Choosing N-representability conditions beyond P, Q and G: 8 electrons in 8 orbitals of vinylsilane with its C1–C2–Si–H7 dihedral at 90°

Vinylsilane (C₂H₆Si, SMILES C=C[SiH3], with its heavy atoms numbered from the left), turned about its C2–Si bond so that the dihedral C1–C2–Si–H7 is 90° (from 121°). Bond lengths in Å: C1–C2 1.32; C2–Si 1.88; Si–H7, Si–H9 1.47. We keep 8 electrons in 8 localized RHF/cc-pVDZ orbitals, and freeze the other 24. Filled in the mean field: 1 = σ(C2–Si), 2 = σ(Si–H7), 3 = σ(Si–H9), 4 = π(C1–C2). Empty: 5 = π*(C1–C2), 6 = σ*(C2–Si), 7 = σ*(Si–H7), 8 = σ*(Si–H9).

H = Σ h_pq E_pq + ½ Σ (pq|rs)(E_pq E_rs − δ_qr E_ps), where E_pq = a_p†a_q + b_p†b_q, and a and b annihilate up and down electrons. Our bounds are for this finite model, defined by these rounded integrals, with h_pq = h_qp, (pq|rs) = (qp|rs) = (rs|pq) and all others zero. Repulsion integrals under 15 were replaced by their mean field. All energies are in millihartree.
h11 = −3030, h22 = −2584, h33 = −2570, h44 = −2255, h55 = −1992, h66 = −2217, h77 = −2008, h88 = −2002, h12 = −63, h13 = −63, h16 = −80, h17 = −61, h18 = −31, h23 = −65, h24 = −25, h25 = −19, h26 = 95, h27 = −117, h28 = −66, h34 = 12, h36 = 92, h37 = −66, h38 = −122, h45 = 308, h47 = −11, h57 = 60, h58 = −27, h67 = 44, h68 = 37, h78 = −65
(11|11) = 619, (11|22) = 270, (11|33) = 271, (11|44) = 369, (11|55) = 392, (11|66) = 472, (11|77) = 299, (11|88) = 299, (22|22) = 592, (22|33) = 270, (22|44) = 182, (22|55) = 181, (22|66) = 297, (22|77) = 489, (22|88) = 297, (33|33) = 593, (33|44) = 173, (33|55) = 175, (33|66) = 297, (33|77) = 296, (33|88) = 491, (44|44) = 443, (44|55) = 459, (44|66) = 306, (44|77) = 200, (44|88) = 193, (55|55) = 506, (55|66) = 324, (55|77) = 200, (55|88) = 195, (66|66) = 421, (66|77) = 312, (66|88) = 312, (77|77) = 453, (77|88) = 312, (88|88) = 457
(14|14) = 22, (15|15) = 26, (16|16) = 102, (26|26) = 17, (27|27) = 111, (28|28) = 16, (36|36) = 17, (37|37) = 16, (38|38) = 111, (45|45) = 132, (67|67) = 23, (68|68) = 23, (78|78) = 22
(11|16) = 86, (11|26) = −31, (11|27) = 41, (11|36) = −31, (11|38) = 42, (11|45) = −108, (11|67) = −36, (11|68) = −37, (11|78) = −15, (22|16) = −41, (22|17) = 31, (22|25) = 19, (22|27) = −84, (22|37) = 33, (22|38) = 42, (22|45) = −26, (22|47) = 19, (22|68) = 19, (22|78) = 24, (33|16) = −40, (33|18) = 31, (33|27) = 42, (33|28) = 33, (33|38) = −84, (33|45) = −31, (33|67) = 18, (33|78) = 25, (44|16) = 78, (44|18) = −15, (44|26) = −17, (44|27) = 17, (44|36) = −15, (44|38) = 19, (44|47) = −27, (44|67) = −20, (44|68) = −17, (55|16) = 95, (55|18) = −17, (55|26) = −18, (55|27) = 18, (55|36) = −17, (55|38) = 20, (55|47) = −31, (55|48) = 16, (55|67) = −23, (55|68) = −21, (66|16) = 47, (66|27) = 39, (66|38) = 40, (66|45) = −82, (66|67) = −16, (66|68) = −17, (77|16) = −37, (77|17) = 20, (77|27) = −60, (77|37) = 21, (77|38) = 40, (77|45) = −32, (77|47) = 17, (88|16) = −38, (88|18) = 21, (88|27) = 41, (88|28) = 21, (88|38) = −60, (88|45) = −32
(14|15) = −23, (15|56) = 16, (16|17) = −15, (16|18) = −15, (16|45) = −41, (16|47) = −15, (26|67) = 16, (36|68) = 16, (45|57) = −17

How cheaply can we bound the energy E of the lowest singlet to within 0.2? The variational 2-RDM (two-electron reduced density matrix) lower bound, or bootstrap, is a semidefinite program. Its unknowns are the one- and two-body moments (expectation values), and it minimizes ⟨H⟩ under conditions that the true state meets. The moments that it finds, the minimizer, need not be those of any state. They can be taken real, and averaged over spin rotations. We start with the sum rules ⟨N⟩ = 8, ⟨E_pq N⟩ = 8⟨E_pq⟩ and ⟨S²⟩ = 0, and with ⟨O†O⟩ ≥ 0 for every O that removes two electrons (the P condition), adds two (Q) or moves one (G). At each step we try further conditions, going on to larger ones, up to a limit, if none gains much. We shortlist them by their results, and from that list keep the cheapest that meets the target, or else the cheapest that gains at least half as much as the best.

For orbital 1, say, α1 = a1†a1, β1 = b1†b1, α1′ = 1 − α1, n1 = E11, m1 = 2 − n1, S1 is its spin, and z1, s1 and d1 project on zero, single and double occupation. A configuration lists the number of electrons in each orbital. The upper bound comes from a trial state, here the lowest singlet eigenvector, at −12592.608. Its main configurations, with their weights rounded down, are 22220000 94.2%, 22202000 3.1%, 20220020 0.73%, 22020002 0.72%, 02220200 0.49%, 12211100 0.24%. Numbers are computed in floating point unless they are called proved. Proved bounds are rounded outwards. Unproved energies and gains can be off by 1 in their last digit, as we round them so that they add up. Working uses the printed numbers, an expectation value given without working uses the unrounded moments, and a 0 may be a small number rounded.

Step 1. P, Q and G give −12597.365, which leaves a gap of 4.757. We show a few of the moments, rounded, in units of 10⁻⁴. We mostly pick ones that differ a lot from the trial state's, or that a test below depends on.
moment | meaning | trial state | minimizer
z1 | σ(C2–Si) empty | 60 | 86
m2m3 | holes in σ(Si–H7) times holes in σ(Si–H9) | 4 | 153
m3n5 | holes in σ(Si–H9) times electrons in π*(C1–C2) | 12 | 228
m3n8 | holes in σ(Si–H9) times electrons in σ*(Si–H9) | 310 | 361
n5n8 | electrons in π*(C1–C2) times electrons in σ*(Si–H9) | 12 | 229
S1·S6 | spin correlation of σ(C2–Si) and σ*(C2–Si) | −22 | −31
E61E74 | electrons from σ(C2–Si) to σ*(C2–Si) and from π(C1–C2) to σ*(Si–H7) | 347 | 862
Against the trial state, the minimizer changes the terms of H that move no electrons by +7.50. Among the others, it saves most on moving two electrons from σ(C2–Si) and π(C1–C2) to σ*(C2–Si) and σ*(Si–H7) (−1.55), then two electrons from σ(C2–Si) and π(C1–C2) to π*(C1–C2) and σ*(C2–Si) (−1.52), then a pair from σ(Si–H7) to σ*(Si–H7) (−1.38).
With K = n5 + n6 + n7 + n8 electrons excited, ⟨K(K − 1)⟩/⟨K⟩ would be 1 for double excitations alone. It is 1.07 in the trial state and 2.62 in the minimizer, whose excitations come in larger bunches.

Erdahl's T1 condition is ⟨O†O + OO†⟩ ≥ 0 for any sum O of products of three annihilators. The three-body terms cancel. T2 is like T1, but for products of a creator followed by two annihilators. The negative eigenvalues of the whole T1 matrix, over spin orbitals, add up to −3177 in those units, with most weight on products of the orbitals 156 (5%), 145 (4%), 247 (4%) and 267 (3%). Those of T2 add up to −15365, led by 4†16 (2%), 5†48 (1%), 5†45 (1%) and 7†26 (1%).

To find the numbered tests, we scan thousands of simple inequalities at the minimizer, and pick a few that it breaks, favouring short ones with a large estimated gain.

(1) W = 3 S1·S6 − S1·S5 vanishes unless σ(C2–Si) has an unpaired electron. If only orbital 6 has one too, W ≥ −9/4, and if only 5 has, W ≥ −¼. If both have, W is ½ in the quartet and −½ ± ½√13 in the doublets. So, rounding down, W ≥ −(19/8) s1.
⟨(19/8) s1 + 3 S1·S6 − S1·S5⟩ = (19/8)(33) + 3(−31) − 4 ≈ −18.6, which is impossible. The trial state gives 6.7. Mixing in 18.6/25.3 ≈ 74% of the trial state would repair it, so alone it can close at most that much of the gap.

(2) This tests the amplitude for moving a pair from σ(Si–H7) to σ(Si–H9) with the T2 operators u = E23a8, v = E23a6 and w = E32a8, writing (u,v) for ⟨u†v + vu†⟩.
(u,u) = ⟨m3 − ½ m2m3 + ½ m2n8 − ½ m3n8 − 2 S2·S3⟩ = 189 − ½(153) + ½(143) − ½(361) − 2(0) = 3.5
(v,v) = ⟨m3 − ½ m2m3 + ½ m2n6 − ½ m3n6 − 2 S2·S3⟩ = 189 − ½(153) + ½(207) − ½(210) − 2(0) = 111
(w,w) = ⟨m2 − ½ m2m3 − ½ m2n8 + ½ m3n8 − 2 S2·S3⟩ = 194 − ½(153) − ½(143) + ½(361) − 2(0) = 226.5
(u,v) = ⟨½ E86m2 − ½ E86m3⟩ = ½(80) − ½(5) = 37.5
(u,w) = ⟨E32²⟩ = 61
(v,w) = 0
For O = 4u − v − w, (O,O) = 16(3.5) + 111 + 226.5 − 8(37.5) − 8(61) + 2(0) = −394.5, which is impossible. The trial state gives 374. So alone it can close at most 394.5/768.5 ≈ 51% of the gap.

(3) An odd number of electrons in σ*(C2–Si) leaves a net spin. With Y = n6 − 1 and T = 2 S1 + S6, Y + 2Tz is odd, so its square is at least 1, and averaging over rotations gives 3Y² + 4T² ≥ 3.
⟨Y²⟩ = ⟨1 − n6 + 2 d6⟩ = 10000 − 204 + 2(73) = 9942
⟨T²⟩ = ⟨3 s1 + ¾ s6 + 4 S1·S6⟩ = 3(33) + ¾(59) + 4(−31) = 19.25
⟨3Y² + 4T² − 3⟩ = 3(9942) + 4(19.25) − 30000 = −97, which is impossible. The trial state gives 17.4. So alone it can close at most 97/114.4 ≈ 85% of the gap.

Braces limit O to some orbitals. Three sets in braces give the orbitals for each of O's three factors. We can ask that a few orbitals have a positive reduced density matrix, with only the electron numbers and spins that the other orbitals can complete. Its higher moments are new unknowns, shared with any other condition on those orbitals.
A condition's cost is its number of Lagrange multipliers: one for an equation or inequality, and r(r + 1)/2 for each spin block with r rows, which makes 6304 for P, Q and G. Its least eigenvalue is that of its matrix at the current minimizer, in the moments' units, with a row for each distinct product of operators. Its gain is the rise in the bound when we add it and solve again. A density matrix has a row for each allowed state. Higher moments are chosen to make the least eigenvalue as large as possible, even where kept conditions share them.
To search for good orbitals for a type of condition, we estimate the gains of many choices, solve with up to three of the most promising, and list the best. Other candidates may just take the orbitals of a numbered test. In all we solve with 11 conditions, and list 8.
condition | cost | least eigenvalue | gain
(2) alone | 1 | – | 0.053
(1) alone | 1 | – | 0.038
(3) alone | 1 | – | 0.070
(3) for every choice of orbitals | 56 | – | 0.070
density matrix of {1,6,8} | 105 | −3.0 | 0.371
T1 on {4,5}{1,4,5}{1,5,7} | 146 | −22 | 0.608
(1) for every choice of orbitals | 336 | – | 0.050
T2 on {6,7,8} | 423 | −32 | 0.340
We keep the density matrix of {1,6,8}, and the gap falls to 4.386.

Step 2.
moment | meaning | trial state | minimizer
m1n5 | holes in σ(C2–Si) times electrons in π*(C1–C2) | 46 | 208
m2m3 | holes in σ(Si–H7) times holes in σ(Si–H9) | 4 | 150
m4n8 | holes in π(C1–C2) times electrons in σ*(Si–H9) | 12 | 237
n5n8 | electrons in π*(C1–C2) times electrons in σ*(Si–H9) | 12 | 240
E61E74 | electrons from σ(C2–Si) to σ*(C2–Si) and from π(C1–C2) to σ*(Si–H7) | 347 | 820
⟨K(K − 1)⟩/⟨K⟩ is 2.44, against 1.07 in the trial state.

The negative eigenvalues of T1 add up to −2920, led by 156 (6%), 247 (5%), 145 (4%) and 267 (3%). Those of T2 add up to −13352, led by 4†16 (2%), 5†48 (2%), 5†45 (2%) and 4†35 (1%).

(4) This tests the amplitude for moving a pair from σ(Si–H7) to σ(Si–H9) with the T2 operators u = E23a8 and v = E32a8.
(u,u) = ⟨m3 − ½ m2m3 + ½ m2n8 − ½ m3n8 − 2 S2·S3⟩ = 187 − ½(150) + ½(141) − ½(358) − 2(0) = 3.5
(v,v) = ⟨m2 − ½ m2m3 − ½ m2n8 + ½ m3n8 − 2 S2·S3⟩ = 194 − ½(150) − ½(141) + ½(358) − 2(0) = 227.5
(u,v) = ⟨E32²⟩ = 59
For O = 4u − v, (O,O) = 16(3.5) + 227.5 − 8(59) = −188.5, which is impossible. The trial state gives 193.

(5) This tests the amplitude for moving an electron from π(C1–C2) to π*(C1–C2) with the T1 operators u = a1b5a6, v = b1a4a6 and w = a1b1a5.
(u,u) = ⟨α1β5α6 + α1′β5′α6′⟩ = ⟨½ m1 − ¼ m1n5 − ¼ m1n6 + ¼ n5n6 − ⅓ S1·S5 + ⅓ S1·S6 − ⅓ S5·S6⟩ = −12, which is already impossible
(v,v) = ⟨β1α4α6 + β1′α4′α6′⟩ = ⟨½ n6 + ¼ m1m4 − ¼ m1n6 − ¼ m4n6 − ⅓ S1·S4 − ⅓ S1·S6 + ⅓ S4·S6⟩ = 39
(w,w) = ⟨α1β1α5 + α1′β1′α5′⟩ = ⟨½ n5 + z1 − ½ m1n5⟩ = 341
(u,v) = ⟨−a1†b5†b1a4⟩ = ⟨⅙ E54m1 − ⅓ E51E14⟩ = −14
(u,w) = ⟨a6†b5†b1a5⟩ = ⟨⅙ E61n5 + ⅓ E51E65⟩ = −10
(v,w) = ⟨−a4†a6†a5a1⟩ = ⟨−⅙ E41E65 + ⅙ E61E45⟩ = −72
For O = 7u + 3v + w, (O,O) = 49(−12) + 9(39) + 341 + 42(−14) + 14(−10) + 6(−72) = −1056, which is impossible. The trial state gives 288. So alone it can close at most 1056/1344 ≈ 79% of the gap.

Doublet or quartet limits O to that spin.
We solve with 12 conditions, and list 9.
condition | cost | least eigenvalue | gain
(5) alone | 1 | – | 0.052
(5) with any coefficients | 6 | −18 | 0.076
T1 on {1,4,5} | 37 | −11 | 0.240
quartet T2 on {6,7,8} | 45 | −23 | 0.252
density matrix of {2,3,8} | 105 | −2.8 | 0.342
T1 on {4,5}{1,4,5}{1,5,7} | 146 | −19 | 0.514
density matrices of {1,4,5}, {2,3,8} and {6,7,8} | 315 | −2.8 | 0.930
(4) for every choice of orbitals | 336 | – | 0.023
T1 on {4,5}{1,4,6,7}{1,5,6,7} | 573 | −37 | 0.915
We keep T1 on {4,5}{1,4,5}{1,5,7}, and the gap falls to 3.872.

Step 3.
moment | meaning | trial state | minimizer
m3m4 | holes in σ(Si–H9) times holes in π(C1–C2) | 11 | 226
m3n5 | holes in σ(Si–H9) times electrons in π*(C1–C2) | 12 | 238
E72² | a pair from σ(Si–H7) to σ*(Si–H7) | −1745 | −1859
E84n5 | an electron from π(C1–C2) to σ*(Si–H9), times electrons in π*(C1–C2) | −1 | −72
E61E54 | electrons from σ(C2–Si) to σ*(C2–Si) and from π(C1–C2) to π*(C1–C2) | 989 | 1142
⟨K(K − 1)⟩/⟨K⟩ is 2.42, against 1.07 in the trial state.

The negative eigenvalues of T1 add up to −2711, led by 156 (5%), 247 (5%), 358 (4%) and 145 (4%). Those of T2 add up to −12423, led by 5†48 (2%), 4†16 (2%), 5†45 (1%) and 7†26 (1%).

(6) This tests the amplitude for moving an electron from π(C1–C2) to σ*(Si–H9) with the T1 operators u = a3a4b5, v = a3b5a8 and w = a3a5b8.
(u,u) = ⟨α3α4β5 + α3′α4′β5′⟩ = ⟨½ n5 + ¼ m3m4 − ¼ m3n5 − ¼ m4n5 + ⅓ S3·S4 − ⅓ S3·S5 − ⅓ S4·S5⟩ = 18
(v,v) = ⟨α3β5α8 + α3′β5′α8′⟩ = ⟨½ m3 − ¼ m3n5 − ¼ m3n8 + ¼ n5n8 − ⅓ S3·S5 + ⅓ S3·S8 − ⅓ S5·S8⟩ = 1
(w,w) = ⟨α3α5β8 + α3′α5′β8′⟩ = ⟨½ m3 − ¼ m3n5 − ¼ m3n8 + ¼ n5n8 + ⅓ S3·S5 − ⅓ S3·S8 − ⅓ S5·S8⟩ = 0
(u,v) = ⟨a8†a4α3′ − a8†a4β5⟩ = ⟨⅙ E84m3 − ⅓ E84n5 + ⅙ E83E34 − ⅙ E54E85⟩ = 23
(u,w) = ⟨a5†b8†b5a4⟩ = ⟨⅙ E84n5 + ⅓ E54E85⟩ = −11
(v,w) = ⟨−a5†b8†b5a8⟩ = ⟨⅔ S5·S8⟩ = 0
For O = 2u − 2v + w, (O,O) = 4(18) + 4(1) + 0 − 8(23) + 4(−11) − 4(0) = −152, which is impossible. The trial state gives 72. So alone it can close at most 152/224 ≈ 68% of the gap.

We solve with 10 conditions, and list 7.
condition | cost | least eigenvalue | gain
(6) alone | 1 | – | 0.027
(6) with any coefficients | 6 | −17 | 0.028
density matrix of {2,3,8} | 105 | −3.1 | 0.347
quartet T2 on {1,6,7,8} | 300 | −27 | 0.428
density matrices of {1,2,7}, {2,3,8} and {6,7,8} | 315 | −4.2 | 0.918
density matrices of {1,4,5}, {2,3,8} and {6,7,8} | 315 | −3.1 | 0.643
T1 on {1,2}{2,6,7,8}{2,6,7,8} | 451 | −23 | 0.465
We keep the density matrices of {1,2,7}, {2,3,8} and {6,7,8}, and the gap falls to 2.954.

Step 4.
moment | meaning | trial state | minimizer
m3m4 | holes in σ(Si–H9) times holes in π(C1–C2) | 11 | 261
m3n5 | holes in σ(Si–H9) times electrons in π*(C1–C2) | 12 | 258
m4n7 | holes in π(C1–C2) times electrons in σ*(Si–H7) | 21 | 131
n7n8 | electrons in σ*(Si–H7) times electrons in σ*(Si–H9) | 3 | 52
E61E54 | electrons from σ(C2–Si) to σ*(C2–Si) and from π(C1–C2) to π*(C1–C2) | 989 | 1136
Against the trial state, the minimizer changes the terms of H that move no electrons by +6.23. Among the others, it saves most on moving two electrons from σ(C2–Si) and π(C1–C2) to π*(C1–C2) and σ*(C2–Si) (−1.21), then two electrons from σ(C2–Si) and π(C1–C2) to σ*(C2–Si) and σ*(Si–H7) (−0.92), then a pair from σ(Si–H9) to σ*(Si–H9) (−0.66).
⟨K(K − 1)⟩/⟨K⟩ is 1.96, against 1.07 in the trial state.

The negative eigenvalues of T1 add up to −1830, led by 156 (7%), 247 (6%), 358 (6%) and 145 (4%). Those of T2 add up to −7820, led by 4†35 (4%), 5†48 (3%), 5†45 (2%) and 4†16 (2%).

(7) This tests the amplitude for moving a pair from σ*(Si–H7) to σ*(Si–H9) with the T2 operators u = E87a2, v = E78a2 and w = E85a2.
(u,u) = ⟨n7 − ½ m2n7 + ½ m2n8 − ½ n7n8 − 2 S7·S8⟩ = 181 − ½(344) + ½(31) − ½(52) − 2(−1) = 0.5
(v,v) = ⟨n8 + ½ m2n7 − ½ m2n8 − ½ n7n8 − 2 S7·S8⟩ = 177 + ½(344) − ½(31) − ½(52) − 2(−1) = 309.5
(w,w) = ⟨n5 − ½ m2n5 + ½ m2n8 − ½ n5n8 − 2 S5·S8⟩ = 733 − ½(79) + ½(31) − ½(233) − 2(0) = 592.5
(u,v) = ⟨E87²⟩ = 50
(u,w) = ⟨E75 − ½ E75m2 + E85E78⟩ = −76 − ½(−21) + (−3) = −68.5
(v,w) = ⟨E85E87⟩ = −2
For O = 13u − 2v + w, (O,O) = 169(0.5) + 4(309.5) + 592.5 − 52(50) + 26(−68.5) − 4(−2) = −2458, which is impossible. The trial state gives 1848. So alone it can close at most 2458/4306 ≈ 57% of the gap.

(8) An odd number of electrons in σ(Si–H7), π(C1–C2) and σ*(Si–H7) leaves a net spin. With Y = m2 + m4 − n7 − 1 and T = S2 + S4 + S7, Y + 2Tz is odd, so 3Y² + 4T² ≥ 3.
⟨Y²⟩ = ⟨1 − m2 − m4 + 3 n7 + 2 z2 + 2 z4 + 2 d7 + 2 m2m4 − 2 m2n7 − 2 m4n7⟩ = 10000 − 184 − 729 + 3(181) + 2(88) + 2(346) + 2(86) + 2(83) − 2(344) − 2(131) = 9886
⟨T²⟩ = ⟨¾ s2 + ¾ s4 + ¾ s7 + 2 S2·S4 + 2 S2·S7 + 2 S4·S7⟩ = ¾(8) + ¾(37) + ¾(10) + 2(−2) + 2(0) + 2(−2) ≈ 33
⟨3Y² + 4T² − 3⟩ = 3(9886) + 4(33) − 30000 = −210, which is impossible. The trial state gives 56. So alone it can close at most 210/266 ≈ 79% of the gap.

We solve with 25 conditions, and list 12. From a long list like this one we also drop some at random, but never the best of all.
condition | cost | least eigenvalue | gain
(8) alone | 1 | – | 0.008
(7) alone | 1 | – | 0.040
(7) with any coefficients | 6 | −16 | 0.040
density matrix of {1,3,8} | 105 | −2.1 | 0.311
quartet T2 on {1,4,5,6} | 300 | −21 | 0.205
density matrices of {1,4,5}, {2,3,8} and {6,7,8} | 315 | −0.89 | 0.039
density matrices of {1,3,8}, {1,5,6} and {4,5,8} | 315 | −3.6 | 0.530
density matrices of {1,3,8}, {1,5,6}, {3,6,8} and {4,5,8} | 420 | −3.6 | 0.562
T1 on {1,4,5,6,7} | 875 | −28 | 0.409
density matrices of {1,3,6,8} and {1,4,5,6} | 1890 | −0.72 | 0.907
T1 on {1,4,5,6,7,8} | 2695 | −46 | 0.706
T2 on {1,4,5,6,8}†{1,4,5}{1,4,5,6} | 3315 | −42 | 0.354
The last addition has cut the gain of the density matrices of {1,4,5}, {2,3,8} and {6,7,8} from 0.643 to 0.039. We keep the density matrices of {1,3,8}, {1,5,6} and {4,5,8}, and the gap falls to 2.424.

Step 5.
moment | meaning | trial state | minimizer
m1n5 | holes in σ(C2–Si) times electrons in π*(C1–C2) | 46 | 140
m1n6 | holes in σ(C2–Si) times electrons in σ*(C2–Si) | 252 | 295
m3m4 | holes in σ(Si–H9) times holes in π(C1–C2) | 11 | 116
m4n7 | holes in π(C1–C2) times electrons in σ*(Si–H7) | 21 | 128
E61E54 | electrons from σ(C2–Si) to σ*(C2–Si) and from π(C1–C2) to π*(C1–C2) | 989 | 1114
⟨K(K − 1)⟩/⟨K⟩ is 1.59, against 1.07 in the trial state.

The negative eigenvalues of T1 add up to −1295, led by 156 (8%), 247 (7%), 358 (5%) and 127 (5%). Those of T2 add up to −5122, led by 4†16 (2%), 5†45 (2%), 5†27 (2%) and 4†45 (2%).

(9) This tests the amplitude for moving an electron from σ*(C2–Si) to σ*(Si–H9) with the T1 operators u = a1b5a6, v = a1b5a8 and w = b1a4a6.
(u,u) = ⟨α1β5α6 + α1′β5′α6′⟩ = ⟨½ m1 − ¼ m1n5 − ¼ m1n6 + ¼ n5n6 − ⅓ S1·S5 + ⅓ S1·S6 − ⅓ S5·S6⟩ = 1
(v,v) = ⟨α1β5α8 + α1′β5′α8′⟩ = ⟨½ m1 − ¼ m1n5 − ¼ m1n8 + ¼ n5n8 − ⅓ S1·S5 + ⅓ S1·S8 − ⅓ S5·S8⟩ = 68
(w,w) = ⟨β1α4α6 + β1′α4′α6′⟩ = ⟨½ n6 + ¼ m1m4 − ¼ m1n6 − ¼ m4n6 − ⅓ S1·S4 − ⅓ S1·S6 + ⅓ S4·S6⟩ = 28
(u,v) = ⟨−a8†a6α1′ + a8†a6β5⟩ = ⟨−⅙ E86m1 + ⅓ E86n5 − ⅙ E81E16 + ⅙ E56E85⟩ = 21
(u,w) = ⟨−a1†b5†b1a4⟩ = ⟨⅙ E54m1 − ⅓ E51E14⟩ = −10
(v,w) = 0
For O = 5u − v + w, (O,O) = 25(1) + 68 + 28 − 10(21) + 10(−10) − 2(0) = −189, which is impossible. The trial state gives 73. So alone it can close at most 189/262 ≈ 72% of the gap.

Three-positivity is ⟨O†O⟩ ≥ 0 for every O with terms of degree one and three, with the three-body moments as new unknowns.
We solve with 17 conditions, and list 10.
condition | cost | least eigenvalue | gain
(9) alone | 1 | – | 0.020
(9) with any coefficients | 6 | −7.2 | 0.023
T2 on {4,5,7} | 423 | −7.6 | 0.069
three-positivity on {4,5,7} | 1094 | −5.4 | 0.119
density matrices of {1,3,6,8} and {1,4,5,6} | 1890 | −0.59 | 0.464
T2 on {1,4,5,7} | 2380 | −15 | 0.164
T1 on {1,4,5,6,7,8} | 2695 | −30 | 0.484
T1 on {1,2,4,5,6,7,8} | 6958 | −32 | 0.913
T1 on {2,4,6,7}{1,3,4,6,7}{2,4,5,6,7,8} | 7545 | −27 | 0.796
quartet T2 on {1,2,4,5,6,7}†{1,3,4,5,6,7}{2,3,4,5,6,7} | 8001 | −28 | 0.821
We keep the density matrices of {1,3,6,8} and {1,4,5,6}, and the gap falls to 1.960.

Step 6.
moment | meaning | trial state | minimizer
m4n7 | holes in π(C1–C2) times electrons in σ*(Si–H7) | 21 | 130
m4n8 | holes in π(C1–C2) times electrons in σ*(Si–H9) | 12 | 89
n5n7 | electrons in π*(C1–C2) times electrons in σ*(Si–H7) | 15 | 118
E61E54 | electrons from σ(C2–Si) to σ*(C2–Si) and from π(C1–C2) to π*(C1–C2) | 989 | 1069
E61E74 | electrons from σ(C2–Si) to σ*(C2–Si) and from π(C1–C2) to σ*(Si–H7) | 347 | 643
⟨K(K − 1)⟩/⟨K⟩ is 1.51, against 1.07 in the trial state.

The negative eigenvalues of T1 add up to −933, led by 247 (8%), 156 (7%), 127 (6%) and 358 (6%). Those of T2 add up to −3635, led by 5†27 (2%), 6†27 (2%), 5†45 (2%) and 7†67 (2%).

(10) This tests the amplitude for moving an electron from σ*(Si–H7) to σ*(Si–H9) with the T1 operators u = a4a5a7 and v = a4a5a8.
(u,u) = ⟨α4α5α7 + α4′α5′α7′⟩ = ⟨½ m4 − ¼ m4n5 − ¼ m4n7 + ¼ n5n7 + ⅓ S4·S5 + ⅓ S4·S7 + ⅓ S5·S7⟩ = ½(715) − ¼(1382) − ¼(130) + ¼(118) + ⅓(−21) + ⅓(−1) + ⅓(−4) ≈ 0.3
(v,v) = ⟨α4α5α8 + α4′α5′α8′⟩ = ⟨½ m4 − ¼ m4n5 − ¼ m4n8 + ¼ n5n8 + ⅓ S4·S5 + ⅓ S4·S8 + ⅓ S5·S8⟩ = ½(715) − ¼(1382) − ¼(89) + ¼(76) + ⅓(−21) + ⅓(−1) + ⅓(−2) = 0.75
(u,v) = ⟨−a8†a7α4′ + a8†a7α5⟩ = ⟨−⅙ E87m4 + ⅙ E87n5 − ⅙ E84E47 − ⅙ E57E85⟩ = −⅙(−3) + ⅙(6) − ⅙(−14) − ⅙(−2) ≈ 4.2
For O = u − v, (O,O) = 0.3 + 0.75 − 2(4.2) = −7.35, which is impossible. The trial state gives 2.5.

We solve with 12 conditions, and list 9.
condition | cost | least eigenvalue | gain
(10) with any coefficients | 3 | −4.0 | 0.012
density matrices of {1,6,7}, {2,3,7}, {4,5,7} and {5,6,7} | 420 | −0.90 | 0.354
density matrix of {4,5,7,8} | 945 | −0.32 | 0.299
T2 on {1,2,6,7} | 2380 | −8.1 | 0.106
quartet T2 on {1,2,3,6,7,8} | 4095 | −8.4 | 0.323
T1 on {1,2,4,5,6,7,8} | 6958 | −18 | 0.660
T1 on {1,2,3,4}{1,5,6,7,8}{2,3,4,5,6} | 8631 | −20 | 0.643
quartet T2 on {2,4,6,7,8}†{1,3,4,5,6,7,8}{2,3,4,5,6,7,8} | 9870 | −15 | 0.612
all of T1 | 15792 | −21 | 1.103
We keep T1 on {1,2,4,5,6,7,8}, and the gap falls to 1.300.

Step 7.
moment | meaning | trial state | minimizer
m2m4 | holes in σ(Si–H7) times holes in π(C1–C2) | 12 | 104
m2n5 | holes in σ(Si–H7) times electrons in π*(C1–C2) | 13 | 114
n5n7 | electrons in π*(C1–C2) times electrons in σ*(Si–H7) | 15 | 105
E61E54 | electrons from σ(C2–Si) to σ*(C2–Si) and from π(C1–C2) to π*(C1–C2) | 989 | 1047
E61E74 | electrons from σ(C2–Si) to σ*(C2–Si) and from π(C1–C2) to σ*(Si–H7) | 347 | 518
Against the trial state, the minimizer changes the terms of H that move no electrons by +3.25. Among the others, it saves most on moving two electrons from σ(C2–Si) and π(C1–C2) to σ*(C2–Si) and σ*(Si–H7) (−0.51), then two electrons from σ(C2–Si) and π(C1–C2) to π*(C1–C2) and σ*(C2–Si) (−0.48), then a pair from σ(Si–H7) to σ*(Si–H7) (−0.45).
⟨K(K − 1)⟩/⟨K⟩ is 1.44, against 1.07 in the trial state.

The negative eigenvalues of T1 add up to −373, led by 237 (11%), 368 (7%), 458 (7%) and 378 (6%). Those of T2 add up to −1537, led by 3†45 (3%), 5†45 (3%), 5†38 (3%) and 4†38 (2%).

We solve with 7 conditions, and list 5.
condition | cost | least eigenvalue | gain
density matrices of {1,6,7}, {2,3,7}, {3,4,5} and {3,7,8} | 420 | −0.44 | 0.116
density matrix of {2,3,6,7} | 945 | −0.16 | 0.175
T2 on {2,3,7,8} | 2380 | −5.5 | 0.048
all of T1 | 15792 | −14 | 0.443
T2 on {1,2,4,5,6,7,8}†{1,2,4,7}{1,2,4,5,6,7,8} | 47341 | −9.4 | 0.373
We keep all of T1, and the gap falls to 0.857.

Step 8.
moment | meaning | trial state | minimizer
m2m4 | holes in σ(Si–H7) times holes in π(C1–C2) | 12 | 107
m2n5 | holes in σ(Si–H7) times electrons in π*(C1–C2) | 13 | 112
n5n7 | electrons in π*(C1–C2) times electrons in σ*(Si–H7) | 15 | 108
E61E54 | electrons from σ(C2–Si) to σ*(C2–Si) and from π(C1–C2) to π*(C1–C2) | 989 | 1046
E61E74 | electrons from σ(C2–Si) to σ*(C2–Si) and from π(C1–C2) to σ*(Si–H7) | 347 | 499
⟨K(K − 1)⟩/⟨K⟩ is 1.41, against 1.07 in the trial state.

The negative eigenvalues of T2 add up to −409, led by 5†45 (8%), 4†45 (5%), 7†17 (5%) and 7†67 (4%).

condition | cost | least eigenvalue | gain
density matrices of {1,6,7}, {2,3,7}, {2,5,7} and {4,5,7} | 420 | −1.1 | 0.079
T2 on {1,4,5,6,7,8} | 27531 | −18 | 0.197
We keep T2 on {1,4,5,6,7,8}, and the gap falls to 0.660.

We stop here, at our limit of eight steps.

T2′ extends T2 by letting each of its two squares add its own single annihilators, on any of the same orbitals, to O.
These eight additions cost 53052, and fall short of the target. Leaving out each addition in turn would lose 0.000, 0.000, 0.069, 0.000, 0.036, 0.000, 0.379 and 0.197. For comparison, P, Q and G would leave 1.152 with all of T1 at a cost of 15792, or 0.063 with all of T2′ at a cost of 164856.

For the conditions that we kept, the Lagrange multipliers write H as a constant plus terms with nonnegative expectation values (a sum-of-squares certificate, too long to print). Rounding them and the trial state, checking in exact arithmetic and rounding the result outwards proves −12593.269 ≤ E ≤ −12592.607.
Evaluating the certificate in the trial state shows where the remaining gap is, rounded so as to add up: 0.023 in P, 0.036 in Q, 0.179 in G, 0.051 in the density matrices of {1,2,7}, {2,3,8} and {6,7,8}, 0.048 in the density matrices of {1,3,6,8} and {1,4,5,6}, 0.208 in all of T1 and 0.115 in T2 on {1,4,5,6,7,8}. The other conditions have under 0.001 each.